Ising model on the stuffed kagome lattice, with J₁, J₁′, J₂, J₂′, J₃ and J₃″

The infinite stuffed kagome lattice consists of the integer points (x, y), of type A where x and y are both even and B elsewhere, with metric R² = x² + xy + y². Each site has a spin σ = ±1, and H = Σ J σᵢσⱼ, counting each pair once, with couplings labelled by symmetry class.

class | R² | example | pairs per site
1 | 1 | (0,0) to (1,0), A–B | 3/2
1′ | 1 | (1,0) to (0,1), B–B | 3/2
2 | 3 | (0,0) to (1,1), A–B | 3/2
2′ | 3 | (−1,0) to (0,1), B–B | 3/2
3 | 4 | (0,1) to (2,1), B–B, ends share no class-1 neighbours | 3/2
3″ | 4 | (−1,0) to (1,0), B–B, ends share 1 class-1 neighbour | 3/4

Bound the ground-state energy per site, E₀, for (J₁, J₁′, J₂, J₂′, J₃, J₃″) = (−4, 1, 1, 1, 1, 1), (8, 4, −2, 2, −1, 3), (−12, 5, −2, 1, 1, 2), (−10, 11, 5, 10, 1, 11) and (8, −1, −1, 2, 1, 1).

With spatial averages C = ⟨σᵢσⱼ⟩, the energy per site is E = (3/2)J₁C₁ + (3/2)J₁′C₁′ + (3/2)J₂C₂ + (3/2)J₂′C₂′ + (3/2)J₃C₃ + (3/4)J₃″C₃″. An inequality that holds in every state of a small cluster can be averaged over all the cluster's symmetry images. That makes it a linear constraint on these moments in any configuration, periodic or not. Below, a, b, c, … are the values on a cluster's sites, in order, and brackets give the classes of their pairs. Each step adds a constraint that the last optimum violates, and minimizes E again. The steps were picked from a wider search, with the final certificate known.

For (−4, 1, 1, 1, 1, 1), E = −6C₁ + (3/2)C₁′ + (3/2)C₂ + (3/2)C₂′ + (3/2)C₃ + (3/4)C₃″. Term by term, E ≥ −51/4 at the moments (C₁, C₁′, C₂, C₂′, C₃, C₃″) = (1, −1, −1, −1, −1, −1).
On the triangle a (−1,0), b (0,0), c (0,1) [ab, bc in class 1; ac in 2′], ⟨(a−b+c)²⟩ = 3 − 4C₁ + 2C₂′ ≥ 1, as the sum is odd, so L₁ = 1 − 2C₁ + C₂′ ≥ 0. It was −2 at the last optimum; now linear programming gives E ≥ −39/4 at (1, −1, −1, 1, −1, −1).
On the equilateral triangle a (0,0), b (1,0), c (0,1) [ab, ac in 1; bc in 1′], (b+c−a)² ≥ 1 gives L₂ = 1 − 2C₁ + C₁′ ≥ 0. It was −2; now E ≥ −27/4 at (1, 1, −1, 1, −1, −1).
On (1,0), (3,0), (1,2) [ac, bc in 3; ab in 3″], (a+b+c)² ≥ 1 gives L₃ = 1 + 2C₃ + C₃″ ≥ 0. It was −2; now E ≥ −21/4 at (1, 1, −1, 1, −1, 1).
On (0,0), (1,0), (1,1) [ab in 1; bc in 1′; ac in 2], (a−b+c)² ≥ 1 gives L₄ = 1 − C₁ − C₁′ + C₂ ≥ 0. It was −2, but (1/3, −1/3, −1, −1/3, −1, 1) still reaches −21/4.
On (2,0), (0,1), (1,2) [ab, ac in 2; bc in 2′], (a+b+c)² ≥ 1 gives L₅ = 1 + 2C₂ + C₂′ ≥ 0. It was −4/3; now E ≥ −9/2 at (1/2, 0, −1/2, 0, −1, 1).
The certificate is E + 9/2 = (15/16)L₁ + (15/8)L₂ + (3/4)L₃ + (3/8)L₄ + (9/16)L₅, in which no term is negative. From above, a search of periodic cells suggests σ = −1 only at (0,0), (1,0), (3,0), (0,1), (3,1), (0,3), (1,3), with periods (4,0), (0,4) (16-site 2×2 cell). Per cell 6 of 24, 12 of 24, 18 of 24, 12 of 24, 24 of 24 and 0 of 12 pairs are antiparallel, which matches the optimum, so E₀ = −9/2.
Relative to the ordering energy (a uniformly random configuration’s energy minus this one’s), 9/2, the gap went 183%, 117%, 50%, 17%, 17%, 0, and dropping one constraint reopens it to 28% (L₁), 83% (L₂), 33% (L₃), 17% (L₄) or 17% (L₅). For general couplings the multipliers are (18J₂′ − 3J₁ − 6J₁′ − 9J₂)/16 on L₁, (6J₁′ + 3J₂ − 3J₁ − 6J₂′)/8 on L₂, 3J₃″/4 on L₃, (3J₂ − 3J₁ − 6J₁′ − 6J₂′)/8 on L₄, (3J₁ + 6J₁′ + 9J₂ + 6J₂′)/16 on L₅ and (3J₃ − 3J₃″)/2 on (1 + C₃). Varying J₃ alone, the proof holds for J₃ ≥ 1.

For (8, 4, −2, 2, −1, 3), E = 12C₁ + 6C₁′ − 3C₂ + 3C₂′ − (3/2)C₃ + (9/4)C₃″. With L₁ to L₅, E ≥ −111/4 at (−1, −1, 1, −1, 1, −1).
On the sites of L₂, (a+b+c)² ≥ 1 gives L₆ = 1 + 2C₁ + C₁′ ≥ 0. It was −2; now E ≥ −63/4 at (−1, 1, 1, −1, 1, −1).
On the sites of L₅, (b+c−a)² ≥ 1 gives L₇ = 1 − 2C₂ + C₂′ ≥ 0. It was −2; now E ≥ −51/4 at (−1, 1, 0, −1, 1, −1).
On the sites of L₃, (a+b−c)² ≥ 1 gives L₈ = 1 − 2C₃ + C₃″ ≥ 0. It was −2; now E ≥ −45/4 at (−1, 1, 0, −1, 0, −1).
On (1,−1), (−1,0), (0,1) [all pairs in class 2′], (a+b+c)² ≥ 1 gives L₉ = 1 + 3C₂′ ≥ 0. It was −2; now E ≥ −41/4 at (−1, 1, 1/3, −1/3, 0, −1).
On (0,0), (−2,1), (0,1) [ac in 1; ab in 2; bc in 3], (a−b+c)² ≥ 1 gives L₁₀ = 1 + C₁ − C₂ − C₃ ≥ 0. It was −1/3, but (−2/3, 1/3, 1/3, −1/3, 0, −1) still reaches −41/4.
On (−1,0), (0,0), (1,0) [ab, bc in 1; ac in 3″], (a+b+c)² ≥ 1 gives L₁₁ = 1 + 2C₁ + C₃″ ≥ 0. It was −4/3, but (0, −1, 1/3, −1/3, 0, −1) still reaches −41/4.
On (1,0), (0,1), (1,1) [all pairs in class 1′], (a+b+c)² ≥ 1 gives L₁₂ = 1 + 3C₁′ ≥ 0. It was −2; now E ≥ −37/4 at (−1/3, −1/3, 1/3, −1/3, 1/3, −1/3).
On a (0,−1), b (−1,0), c (0,0), d (1,0), e (0,1) [ac, bc, cd, ce in 1; ab, de in 1′; ad, be in 2′; ae, bd in 3″], ⟨(a+b+c+d+e)²⟩ = 5 + 8C₁ + 4C₁′ + 4C₂′ + 4C₃″ ≥ 1, so L₁₃ = 1 + 2C₁ + C₁′ + C₂′ + C₃″ ≥ 0. It was −2/3; now E ≥ −31/4 at (−1/3, −1/3, 2/3, 1/3, 0, −1/3).
The certificate is E + 31/4 = 3L₆ + (3/4)L₇ + (3/2)L₁₀ + (1/4)L₁₂ + (9/4)L₁₃. Take σ = −1 only at (0,0), (2,0), (0,1), (1,1), (3,1), (0,3), (1,4), (0,5), with periods (2,2), (4,−4) (16-site cell). Per cell 16 of 24, 16 of 24, 4 of 24, 8 of 24, 12 of 24 and 8 of 12 pairs are antiparallel, which matches the optimum, so E₀ = −31/4.
Relative to the ordering energy, 31/4, the gap went 258%, 103%, 65%, 45%, 32%, 32%, 32%, 19%, 0, and dropping one constraint reopens it to 52% (L₆), 13% (L₇), 6.5% (L₁₀), 6.5% (L₁₂) or 19% (L₁₃). The simpler choice of σ = −1 only at (0,0), (1,1), (1,2), (1,3), with periods (2,0), (−2,4) (8-site cell) has moments (−1/3, −1/3, 1/3, −1/3, 1/3, 1), so the certificate's nonzero term is L₁₃ = 2/3, and it lies (9/4)·(2/3) = 3/2 above the lower bound.

For (−12, 5, −2, 1, 1, 2), E = −18C₁ + (15/2)C₁′ − 3C₂ + (3/2)C₂′ + (3/2)C₃ + (3/2)C₃″. With L₁ to L₁₃, E ≥ −27/2 at (1, 1, 1, 1, 0, −1).
On the sites of L₁₁, (a−b+c)² ≥ 1 gives L₁₄ = 1 − 2C₁ + C₃″ ≥ 0. It was −2; now E ≥ −12 at (1, 1, 1, 1, −1, 1).
On the sites of L₁₀, (b+c−a)² ≥ 1 gives L₁₅ = 1 − C₁ − C₂ + C₃ ≥ 0. It was −2; now E ≥ −11 at (1/3, −1/3, 1/3, −1/3, −1/3, −1/3).
On a (−1,0), b (0,0), c (1,0), d (−1,1), e (0,1) [ab, bc, bd, be in 1; ad, ce, de in 1′; ae, cd in 2′; ac in 3″], ⟨(a−b+c+d+e)²⟩ = 5 − 8C₁ + 6C₁′ + 4C₂′ + 2C₃″ ≥ 1, so L₁₆ = 2 − 4C₁ + 3C₁′ + 2C₂′ + C₃″ ≥ 0. It was −4/3; now E ≥ −21/2 at (1/2, 0, 1/2, 0, 0, 0).
On the centred hexagon a (0,−1), b (1,−1), c (−1,0), d (0,0), e (1,0), f (−1,1), g (0,1) [ad, bd, cd, de, df, dg in 1; ab, ac, be, cf, eg, fg in 1′; ae, af, bc, bg, cg, ef in 2′; ag, bf, ce in 3″], ⟨(a+b+c−3d+e+f+g)²⟩ = 15 − 36C₁ + 12C₁′ + 12C₂′ + 6C₃″ ≥ 1, so L₁₇ = 7 − 18C₁ + 6C₁′ + 6C₂′ + 3C₃″ ≥ 0. It was −2, but (1/3, −1/3, 2/3, 1/3, 0, −1/3) still reaches −21/2.
On the sites of L₄, (b+c−a)² ≥ 1 gives L₁₈ = 1 − C₁ + C₁′ − C₂ ≥ 0. It was −1/3; now E ≥ −10 at (2/3, 1/3, 2/3, 1/3, 1/3, 1/3).
The certificate is E + 10 = (9/2)L₂ + (3/4)L₁₄ + (3/2)L₁₅ + (1/4)L₁₇ + (3/2)L₁₈. Take σ = −1 only where 3x + y ≡ 1 mod 8 (16-site cell). Per cell 4 of 24, 8 of 24, 4 of 24, 8 of 24, 8 of 24 and 4 of 12 pairs are antiparallel, which matches the optimum, so E₀ = −10.
Relative to the ordering energy, 10, the gap went 35%, 20%, 10%, 5.0%, 5.0%, 0, and dropping one constraint reopens it to 37% (L₂), 7.5% (L₁₄), 20% (L₁₅), 5.0% (L₁₇) or 5.0% (L₁₈). For general couplings the multipliers are (−9J₁ − 12J₁′ − 3J₂ − 6J₂′ − 12J₃ − 9J₃″)/4 on L₂, (−3J₁ − 6J₁′ − 3J₂ − 6J₃ − 3J₃″)/4 on L₇, (3J₃″ − 3J₁ − 6J₁′ − 3J₂ − 6J₂′ − 6J₃)/8 on L₁₄, 3J₃/2 on L₁₅, (J₁ + 2J₁′ + J₂ + 2J₂′ + 2J₃ + J₃″)/8 on L₁₇ and (3J₁ + 6J₁′ + 3J₃ + 3J₃″)/2 on L₁₈. Varying J₂ alone, the proof holds for −4 ≤ J₂ ≤ −2. Below −4 the structure is beaten by σ = +1 everywhere, with moments (1, 1, 1, 1, 1, 1).

For (−10, 11, 5, 10, 1, 11), E = −15C₁ + (33/2)C₁′ + (15/2)C₂ + 15C₂′ + (3/2)C₃ + (33/4)C₃″. With L₁ to L₁₈, E ≥ −67/4 at (1/15, −1/3, −8/15, 1/15, −1/15, −13/15).
On the sites of L₁₇, ⟨(a+b+c−d+e+f+g)²⟩ = 7 − 12C₁ + 12C₁′ + 12C₂′ + 6C₃″ ≥ 1, so L₁₉ = 1 − 2C₁ + 2C₁′ + 2C₂′ + C₃″ ≥ 0. It was −8/15; now E ≥ −55/4 at (1/3, −1/3, −2/3, 1/3, −1/3, −1/3).
The certificate is E + 55/4 = (3/4)L₃ + (15/4)L₅ + (7/4)L₁₂ + (15/8)L₁₄ + (45/8)L₁₉. Take σ = −1 only at (0,0), (0,1), (2,1), (3,1), (0,2), (1,2), (1,4), (1,5), with periods (2,2), (4,−4) (16-site cell). Per cell 8 of 24, 16 of 24, 20 of 24, 8 of 24, 16 of 24 and 8 of 12 pairs are antiparallel, which matches the optimum, so E₀ = −55/4.
Relative to the ordering energy, 55/4, the gap went 22%, 0, and dropping one constraint reopens it to 11% (L₃), 18% (L₅), 25% (L₁₂), 9.1% (L₁₄) or 22% (L₁₉). The simpler choice of σ = −1 only at (0,0), (1,0), (1,1), (0,3), with periods (2,0), (−2,4) (8-site cell) has moments (1/3, −1/3, −1/3, 1/3, −1/3, −1/3), so the certificate's nonzero term is L₅ = 2/3, and it lies (15/4)·(2/3) = 5/2 above the lower bound.

For (8, −1, −1, 2, 1, 1), E = 12C₁ − (3/2)C₁′ − (3/2)C₂ + 3C₂′ + (3/2)C₃ + (3/4)C₃″. With L₁ to L₁₉, E ≥ −63/4 at (−1, 1, 1/3, −1/3, −1, 1).
On the sites of L₁, (a+b+c)² ≥ 1 gives L₂₀ = 1 + 2C₁ + C₂′ ≥ 0. It was −4/3; now E ≥ −51/4 at (−1, 1, 1, 1, −1, 1).
On the sites of L₄, (a+b−c)² ≥ 1 gives L₂₁ = 1 + C₁ − C₁′ − C₂ ≥ 0. It was −2; now E ≥ −39/4 at (−1, 1, −1, 1, −1, 1).
On the sites of L₁₀, (a+b+c)² ≥ 1 gives L₂₂ = 1 + C₁ + C₂ + C₃ ≥ 0. It was −2; now E ≥ −159/20 at (−3/5, 1/5, 1/5, 1/5, −3/5, 1/5).
On the sites of L₁₇, ⟨(a+b+c+3d+e+f+g)²⟩ = 15 + 36C₁ + 12C₁′ + 12C₂′ + 6C₃″ ≥ 1, so L₂₃ = 7 + 18C₁ + 6C₁′ + 6C₂′ + 3C₃″ ≥ 0. It was −4/5; now E ≥ −31/4 at (−2/3, 1/3, 0, 1/3, −1/3, 1/3).
On a (0,−1), b (1,−1), c (−1,0), d (0,0), e (1,0), f (−2,1), g (0,1), k (−1,2), add these lines, whose means follow the arrows:
  4(ad + bd + de) + 2(cd + dg) → 16C₁
  2(ab + be) − (ac + eg) − 4(cf + gk) → −6C₁′
  2(df + dk) → 4C₂
  2ae + bc + bg − 4(cg + fk) → −4C₂′
  5(ck + fg) + 3(af + ek) → 16C₃
  3(ag + ce) → 6C₃″
  bf + bk − (ak + ef) → 0, in a further class 4′, with R² = 7
Over 2⁸ states the least sum is −16, so L₂₄ = 8 + 8C₁ − 3C₁′ + 2C₂ − 2C₂′ + 8C₃ + 3C₃″ ≥ 0. It was −2/3; now E ≥ −61/8 at (−2/3, 1/3, 0, 1/3, −1/4, 1/3).
On a (1,−1), b (0,0), c (1,0), d (2,0), e (0,1), f (1,1), add:
  ab + bc + be + cd + df → 5C₁
  −ef → −C₁′
  −(ad + bf + de) → −3C₂
  ae → C₂′
  −af → −C₃
Over 2⁶ states the least sum is −3, so L₂₅ = 3 + 5C₁ − C₁′ − 3C₂ + C₂′ − C₃ ≥ 0. It was −1/12; now E ≥ −213/28 at (−5/7, 3/7, −1/7, 3/7, −1/7, 3/7).
The certificate is E + 213/28 = (9/14)L₆ + (3/28)L₁₁ + (45/14)L₂₀ + (9/7)L₂₁ + (3/14)L₂₄ + (3/14)L₂₅. Take σ = +1 only at (0,0), (2,0), (4,0), (5,0), (0,1), (1,1), (5,1), (1,2), (2,2), (4,2), (0,3), (0,4), with periods (6,−2), (2,4) (28-site √7×√7 cell). Per cell 36 of 42, 12 of 42, 24 of 42, 12 of 42, 24 of 42 and 6 of 21 pairs are antiparallel, which matches the optimum, so E₀ = −213/28.
Relative to the ordering energy, 213/28, the gap went 107%, 68%, 28%, 4.5%, 1.9%, 0.23%, 0, and dropping one constraint reopens it to 1.1% (L₁₁), 12% (L₂₀), 1.9% (L₂₄) or 0.23% (L₂₅). Dropping just L₆ or L₂₁ costs nothing. As C₃″ = 3/7 − (11/7)L₆ + (4/7)L₁₁ − (6/7)L₂₀ − (22/7)L₂₁ + (1/7)L₂₄ + (8/7)L₂₅, any configuration within ε of E₀ has 3/7 − (22/9)ε ≤ C₃″ ≤ 3/7 + (16/3)ε.

The searches whose results were kept took 0.7 s.